Casimir bounds for a Heisenberg magnet in a field on the infinite square lattice of linked tetrahedra

Site i has spin sᵢ and spin vector Sᵢ (ħ = 1), for which its name also stands. Letters name the sites of a cell, subscripts give the cell's coordinates, and H is the sum of h over all translations. Enclose the ground-state energy per cell, e₀, for
  (a) h = a₀₀·b₀₀ + b₀₀·c₀₀ + c₀₀·d₀₀ + a₀₀·d₀₀ + a₀₀·c₀₀ + b₀₀·d₀₀ + a₁₀·c₀₀ + b₀₁·d₀₀ − 5(a₀₀ᶻ + b₀₀ᶻ + c₀₀ᶻ + d₀₀ᶻ), with all spins 1
  (b) h = 3a₀₀·b₀₀ + 3b₀₀·c₀₀ + 3c₀₀·d₀₀ + 3a₀₀·d₀₀ + 4a₀₀·c₀₀ + 4b₀₀·d₀₀ + a₁₀·c₀₀ + b₀₁·d₀₀ − 19(a₀₀ᶻ + b₀₀ᶻ + c₀₀ᶻ + d₀₀ᶻ), with all spins 3/2

Bounds are rounded outwards (lower ones down, upper ones up). Percentages come from the rounded numbers as printed.

(a) Giving each term its own lowest eigenvalue, e₀ ≥ −36. Larger blocks can do better, and the addition of angular momenta solves some of them. Translates of a term count as the same term.

Two groups of sites whose spins add up to p and q have, at total spin S, a scalar product of at least [S(S+1) − p(p+1) − q(q+1)]/2. When a block's field μ equals one of its allowed values of S, S(S+1)/2 − μS is least there. Allowing single bonds to take shares of the field, write h as the sum of the left sides in
  a₁₀·c₀₀ − (c₀₀ + a₁₀)ᶻ ≥ (2 − 2·2)/2 − 1 = −2
  a₀₀·b₀₀ − (a₀₀ + b₀₀)ᶻ ≥ −2
  a₀₀·c₀₀ − (a₀₀ + c₀₀)ᶻ ≥ −2
  a₀₀·d₀₀ − 2(a₀₀ + d₀₀)ᶻ ≥ (6 − 2·2)/2 − 4 = −3
  b₀₁·d₀₀ − (d₀₀ + b₀₁)ᶻ ≥ −2
  b₀₀·c₀₀ − 2(b₀₀ + c₀₀)ᶻ ≥ −3
  b₀₀·d₀₀ − (b₀₀ + d₀₀)ᶻ ≥ −2
  c₀₀·d₀₀ − (c₀₀ + d₀₀)ᶻ ≥ −2
The shared terms add up: −1 − 1 − 1 − 1·2 = −5 for a₀₀ᶻ; −1 − 1 − 1·2 − 1 = −5 for c₀₀ᶻ, b₀₀ᶻ; −1·2 − 1 − 1 − 1 = −5 for d₀₀ᶻ. So e₀ ≥ −18. Allowing stars (a site with some of its neighbours) gains nothing.

Over all pairs of a group with total spin S, Σ Sᵢ·Sⱼ = [S(S+1) − Σ sᵢ(sᵢ+1)]/2. Allowing fully connected groups, write h as the sum of the left sides in
  a₁₀·c₀₀ − 2(c₀₀ + a₁₀)ᶻ ≥ −3
  b₀₁·d₀₀ − 2(d₀₀ + b₀₁)ᶻ ≥ −3
  a₀₀·b₀₀ + a₀₀·c₀₀ + a₀₀·d₀₀ + b₀₀·c₀₀ + b₀₀·d₀₀ + c₀₀·d₀₀ − 3(a₀₀ + b₀₀ + c₀₀ + d₀₀)ᶻ ≥ (12 − 4·2)/2 − 9 = −7
Here −1·2 − 1·3 = −5 for a₀₀ᶻ, c₀₀ᶻ, b₀₀ᶻ, d₀₀ᶻ. So e₀ ≥ −13. Allowing bipartite blocks (two groups with every bond between them) gains nothing.

For an upper bound, take coherent spins in a plane that contains the field, with sites a to d at 330°, 30°, 30°, 330° from the field in every cell. Each bond gives its coupling times sᵢsⱼ times a cosine, and each site its field term with sᵢ times a cosine. Leaving out any zeros, ⟨h⟩ = 1/2 + 1 + 1/2 + 1 + 1/2 + 1/2 + 1/2 + 1/2 − 5·(√3/2) − 5·(√3/2) − 5·(√3/2) − 5·(√3/2) = 5 − 10√3 ≤ −12.3205.

Hence −13 ≤ e₀ ≤ −12.3205, a gap of 5.5% of the trial energy's depth below the spectrum's mean (at 0).

(b) Term by term, e₀ ≥ −393/2.

Allowing single bonds to take shares of the field, write h as the sum of the left sides in
  a₁₀·c₀₀ − 2(c₀₀ + a₁₀)ᶻ ≥ (6 − 2·(15/4))/2 − 4 = −19/4
  3[a₀₀·b₀₀ − 2(a₀₀ + b₀₀)ᶻ] ≥ 3[(6 − 2·(15/4))/2 − 4] = −57/4
  a₀₀·c₀₀ − (a₀₀ + c₀₀)ᶻ ≥ (2 − 2·(15/4))/2 − 1 = −15/4
  3[a₀₀·c₀₀ − 2(a₀₀ + c₀₀)ᶻ] ≥ −57/4
  2[a₀₀·d₀₀ − (a₀₀ + d₀₀)ᶻ] ≥ 2[(2 − 2·(15/4))/2 − 1] = −15/2
  a₀₀·d₀₀ − 2(a₀₀ + d₀₀)ᶻ ≥ −19/4
  b₀₁·d₀₀ − (d₀₀ + b₀₁)ᶻ ≥ −15/4
  2[b₀₀·c₀₀ − (b₀₀ + c₀₀)ᶻ] ≥ −15/2
  b₀₀·c₀₀ − 2(b₀₀ + c₀₀)ᶻ ≥ −19/4
  4[b₀₀·d₀₀ − 2(b₀₀ + d₀₀)ᶻ] ≥ 4[(6 − 2·(15/4))/2 − 4] = −19
  3[c₀₀·d₀₀ − 2(c₀₀ + d₀₀)ᶻ] ≥ −57/4
Here −1·2 − 3·2 − 1 − 3·2 − 2 − 1·2 = −19 for a₀₀ᶻ; −1·2 − 1 − 3·2 − 2 − 1·2 − 3·2 = −19 for c₀₀ᶻ; −3·2 − 1 − 2 − 1·2 − 4·2 = −19 for b₀₀ᶻ; 1 + 3 = 4 for a₀₀·c₀₀; 2 + 1 = 3 for a₀₀·d₀₀, b₀₀·c₀₀; −2 − 1·2 − 1 − 4·2 − 3·2 = −19 for d₀₀ᶻ. So e₀ ≥ −197/2 = −98.5.

If the spins of two groups of sites add up to p ≥ q, the scalar product of their spin vectors is at least −q(p + 1). Allowing stars, write h as the sum of the left sides in
  (5/8)[a₁₀·c₀₀ − 2(c₀₀ + a₁₀)ᶻ] ≥ (5/8)[(6 − 2·(15/4))/2 − 4] = −95/32
  (21/8)[a₀₀·b₀₀ − 2(a₀₀ + b₀₀)ᶻ] ≥ (21/8)[(6 − 2·(15/4))/2 − 4] = −399/32
  (29/8)[a₀₀·c₀₀ − 2(a₀₀ + c₀₀)ᶻ] ≥ (29/8)[(6 − 2·(15/4))/2 − 4] = −551/32
  (21/8)[a₀₀·d₀₀ − 2(a₀₀ + d₀₀)ᶻ] ≥ −399/32
  (5/8)[b₀₁·d₀₀ − 2(d₀₀ + b₀₁)ᶻ] ≥ −95/32
  (21/8)[b₀₀·c₀₀ − 2(b₀₀ + c₀₀)ᶻ] ≥ −399/32
  (29/8)[b₀₀·d₀₀ − 2(b₀₀ + d₀₀)ᶻ] ≥ −551/32
  (21/8)[c₀₀·d₀₀ − 2(c₀₀ + d₀₀)ᶻ] ≥ −399/32
  (3/16)a₁₀·(c₀₀ + b₁₀ + c₁₀ + d₁₀) ≥ −(3/16)·(3/2)·7 = −63/32
  (3/16)b₀₁·(d₀₀ + a₀₁ + c₀₁ + d₀₁) ≥ −63/32
  (3/16)c₀₀·(a₀₀ + b₀₀ + d₀₀ + a₁₀) ≥ −63/32
  (3/16)d₀₀·(a₀₀ + b₀₀ + c₀₀ + b₀₁) ≥ −63/32
Here 5/8 + 3/16 + 3/16 = 1 for a₁₀·c₀₀, b₀₁·d₀₀; −(5/8)·2 − (21/8)·2 − (29/8)·2 − (21/8)·2 = −19 for a₀₀ᶻ; −(5/8)·2 − (29/8)·2 − (21/8)·2 − (21/8)·2 = −19 for c₀₀ᶻ; 21/8 + 3/16 + 3/16 = 3 for a₀₀·b₀₀, a₀₀·d₀₀, b₀₀·c₀₀, c₀₀·d₀₀; −(21/8)·2 − (5/8)·2 − (21/8)·2 − (29/8)·2 = −19 for b₀₀ᶻ; 29/8 + 3/16 + 3/16 = 4 for a₀₀·c₀₀, b₀₀·d₀₀; −(21/8)·2 − (5/8)·2 − (29/8)·2 − (21/8)·2 = −19 for d₀₀ᶻ. So e₀ ≥ −785/8 = −98.125.

Allowing fully connected groups, write h as the sum of the left sides in
  a₁₀·c₀₀ − 2(c₀₀ + a₁₀)ᶻ ≥ −19/4
  a₀₀·c₀₀ − 2(a₀₀ + c₀₀)ᶻ ≥ −19/4
  b₀₁·d₀₀ − 2(d₀₀ + b₀₁)ᶻ ≥ −19/4
  b₀₀·d₀₀ − 2(b₀₀ + d₀₀)ᶻ ≥ −19/4
  3[a₀₀·b₀₀ + a₀₀·c₀₀ + a₀₀·d₀₀ + b₀₀·c₀₀ + b₀₀·d₀₀ + c₀₀·d₀₀ − 5(a₀₀ + b₀₀ + c₀₀ + d₀₀)ᶻ] ≥ 3[(30 − 4·(15/4))/2 − 25] = −105/2
Here −1·2 − 1·2 − 3·5 = −19 for a₀₀ᶻ, c₀₀ᶻ, b₀₀ᶻ, d₀₀ᶻ; 1 + 3 = 4 for a₀₀·c₀₀, b₀₀·d₀₀. So e₀ ≥ −143/2 = −71.5. Allowing bipartite blocks gains nothing.

For an upper bound, take the state, repeated in every cell, with
  c₀₀ and a₀₀ coupled to spin 2 up, with scalar product −3/4 and ⟨a₀₀ᶻ⟩ = ⟨c₀₀ᶻ⟩ = 1
  d₀₀ and b₀₀ coupled to spin 2 up, with scalar product −3/4 and ⟨b₀₀ᶻ⟩ = ⟨d₀₀ᶻ⟩ = 1
The moments follow from a rule: if spins p and q are coupled to total spin S with Sᶻ = S, the first has the mean z component [S(S+1) + p(p+1) − q(q+1)]/(2S + 2). A bond between separate factors of the state gives ⟨Sᵢᶻ⟩⟨Sⱼᶻ⟩. This gives ⟨h⟩ = 3 + 3 + 3 + 3 + 4·(−3/4) + 4·(−3/4) + 1 + 1 − 19·4 = −68.

Hence −71.5 ≤ e₀ ≤ −68, a gap of 5.1% of the trial energy's depth below the spectrum's mean (at 0).